TM gap above band 3 of a centred rectangular photonic crystal of round rods, with plane group c2mm

Light in the plane of an infinite crystal obeys −∇²E = (2πν)² εE, for the field perpendicular to the plane, where ν is 1 over the vacuum wavelength. The cell is spanned by perpendicular vectors of lengths 1 and 1.5, with the extra translation (1/2, 1/2). With centres in fractional coordinates, ε = 12 in a disc of radius 0.11 centred at (0, 0); ε = 12 in discs of radius 0.15 centred at (1/4, 1/4) and (1/4, 3/4); and ε = 1 elsewhere. Bound max ν₃(k) and min ν₄(k) over the Brillouin zone.

Bounds, including that on |k|, are rounded outwards (lower ones down, upper ones up). So are the percentages that bound gap/midgap, which come from the printed bounds on ν.

Wave vectors are listed in the reciprocal basis, so exp(2πi G·r) is periodic for integers G = (h, j) with h + j even, and |G|² = h² + (4/9)j². The discs fill f = 2×π×0.11²/1.5 ≈ 0.05068 and 4×π×0.15²/1.5 ≈ 0.1885 of the cell. So ε has mean 3.631 and Fourier coefficients 11 × Σ f F S, where F = 2J₁(x)/x at x = 2π|G| × radius, and S is the mean of exp(−2πi G·r) over the centres. These are the first few, with each entry calculated from unrounded values:

G | G² | x | F | S | coefficient
(1, 1) | 13/9 | 0.83, 1.13 | 0.916, 0.848 | 1, 0 | 0.511
(0, 2) | 16/9 | 0.92, 1.26 | 0.898, 0.815 | 1, −1 | −1.190
(2, 0) | 4 | 1.38, 1.88 | 0.779, 0.617 | 1, −1 | −0.845
(1, 3) | 5 | 1.55, 2.11 | 0.730, 0.539 | 1, 0 | 0.407
(2, 2) | 52/9 | 1.66, 2.27 | 0.692, 0.482 | 1, 1 | 1.385
(0, 4) | 64/9 | 1.84, 2.51 | 0.631, 0.393 | 1, 1 | 1.167
(3, 1) | 85/9 | 2.12, 2.90 | 0.533, 0.260 | 1, 0 | 0.297

Write [g] for a function's matrix in the kept plane waves. Ritz's method, with [ε], gives upper bounds. By Cauchy–Schwarz, multiplication by a positive g is at least the operator that is [1/g]⁻¹ on those waves and 0 on the rest. Apply that to g = c − ε, with a constant c > 12. The omitted waves then decouple and see ε = c. So replacing [ε] by c − [1/g]⁻¹ gives lower bounds, so long as each omitted wave has |k + G|² ≥ cν².

Symmetry and time reversal leave 1/4 of the zone, a quadrilateral with corners Γ = (0, 0), (0, 1), (13/18, 0) and (5/18, 1). There |k| ≤ 0.7223, so c = (least omitted |G| − 0.7223)²/0.74², rounded down, serves up to ν = 0.74. Where a coarse search puts the edges:

waves | next G² | c | ν₃ at Γ | ν₄ at (0, 1) | time
17 | 64/9 | 6.9 | ≤ 0.519, no lower bound | ≤ 0.661, no lower bound | 5 ms
43 | 20 | 25.6 | [0.491, 0.505] | [0.588, 0.616] | 12 ms
133 | 541/9 | 90.2 | [0.5018, 0.5040] | [0.6074, 0.6106] | 51 ms
347 | 149 | 240 | [0.50324, 0.50369] | [0.60939, 0.61008] | 0.4 s

With 347 waves, the symmetry points and corners have:

k | vacuum ν² | ν₃ | ν₄
Γ | 0, 13/9 (×4) | [0.503, 0.504] | [0.652, 0.654]
(1/2, 1/2) | 13/36 (×2), 5/4 (×2) | [0.477, 0.478] | [0.666, 0.668]
(0, 1) | 4/9 (×2), 1 (×2) | [0.408, 0.409] | [0.609, 0.611]
(13/18, 0) | 0.52 (×3), 1.63 | [0.418, 0.420] | [0.641, 0.642]

The quadratic form is convex in k. So on a triangle, the top Ritz value in the centre's three lowest states is greatest at a corner, and bounds ν₃ from above. Five triangles give ν₃ ≤ 0.5477, as the two worst cells each keep the better bound that the same test gave on a larger cell, from which they were cut:

corners | its ν there | bound kept from a larger cell
Γ, (0, 1/2), (5/36, 1/2) | 0.5285, 0.4635, 0.4682 | –
Γ, (1/2, 1/2), (5/18, 1) | 0.5506, 0.4936, 0.4501 | 0.5477 on Γ, (13/18, 0), (5/18, 1)
Γ, (13/18, 0), (1/2, 1/2) | 0.5602, 0.4530, 0.4934 | 0.5477 on Γ, (13/18, 0), (5/18, 1)
(0, 1/2), (0, 1), (5/36, 1/2) | 0.4617, 0.4138, 0.4692 | –
(5/36, 1/2), (0, 1), (5/18, 1) | 0.4782, 0.4229, 0.4243 | –

For ν₄, take the lower-bound form, replace it by its tangent in k at the centre, and add a large penalty, of rank three, on its own three lowest states there. The least eigenvalue is then at most ν₄², and concave in k, so it's least at a corner. Five triangles give ν₄ ≥ 0.5892:

corners | its ν there
Γ, (0, 1/2), (5/36, 1/2) | 0.6386, 0.6346, 0.6384
Γ, (1/2, 1/2), (5/18, 1) | 0.5997, 0.6455, 0.5971
Γ, (13/18, 0), (1/2, 1/2) | 0.5934, 0.6052, 0.6422
(0, 1/2), (0, 1), (5/36, 1/2) | 0.6339, 0.5892, 0.6390
(5/36, 1/2), (0, 1), (5/18, 1) | 0.6323, 0.5920, 0.6272

Now bisect the worst cell repeatedly, each half keeping its parent's bound if that is better.

triangles | max ν₃ ≤ | min ν₄ ≥ | gap/midgap ≥ | time
2 + 2 | 0.5758 | 0.5507 | not proved | 0.2 s
5 + 5 | 0.5477 | 0.5892 | 7.3% | 0.7 s
20 + 20 | 0.5058 | 0.6090 | 18.5% | 2.8 s
80 + 80 | 0.5037 | 0.6093 | 18.9% | 12 s

So 0.5037 < ν < 0.6093 has no TM mode. Conversely ν₃ ≥ 0.50324 at Γ and ν₄ ≤ 0.61008 at (0, 1), which encloses both edges and limits the ratio to 19.2%. Before rounding, the cutoff's uncertainty in those two levels makes up nearly all of the enclosures' combined width. Those two Ritz states hold 94% and 73% of their electric energy where ε = 12.

TE modes fill this gap: band 2 runs from below 0.499 at (1/2, 1/2) to above 0.685 at Γ.

With 149 waves and other sizes:

radius | max ν₃ | min ν₄
0.095, 0.135 | [0.537, 0.542] | [0.660, 0.666]
0.105, 0.145 | [0.512, 0.516] | [0.623, 0.629]
0.115, 0.155 | [0.490, 0.494] | [0.589, 0.594]
0.125, 0.165 | [0.472, 0.475] | [0.556, 0.561]

Raising ε anywhere lowers every frequency, so 0.542 < ν < 0.556 stays free of TM modes even if each radius errs independently by up to 0.015.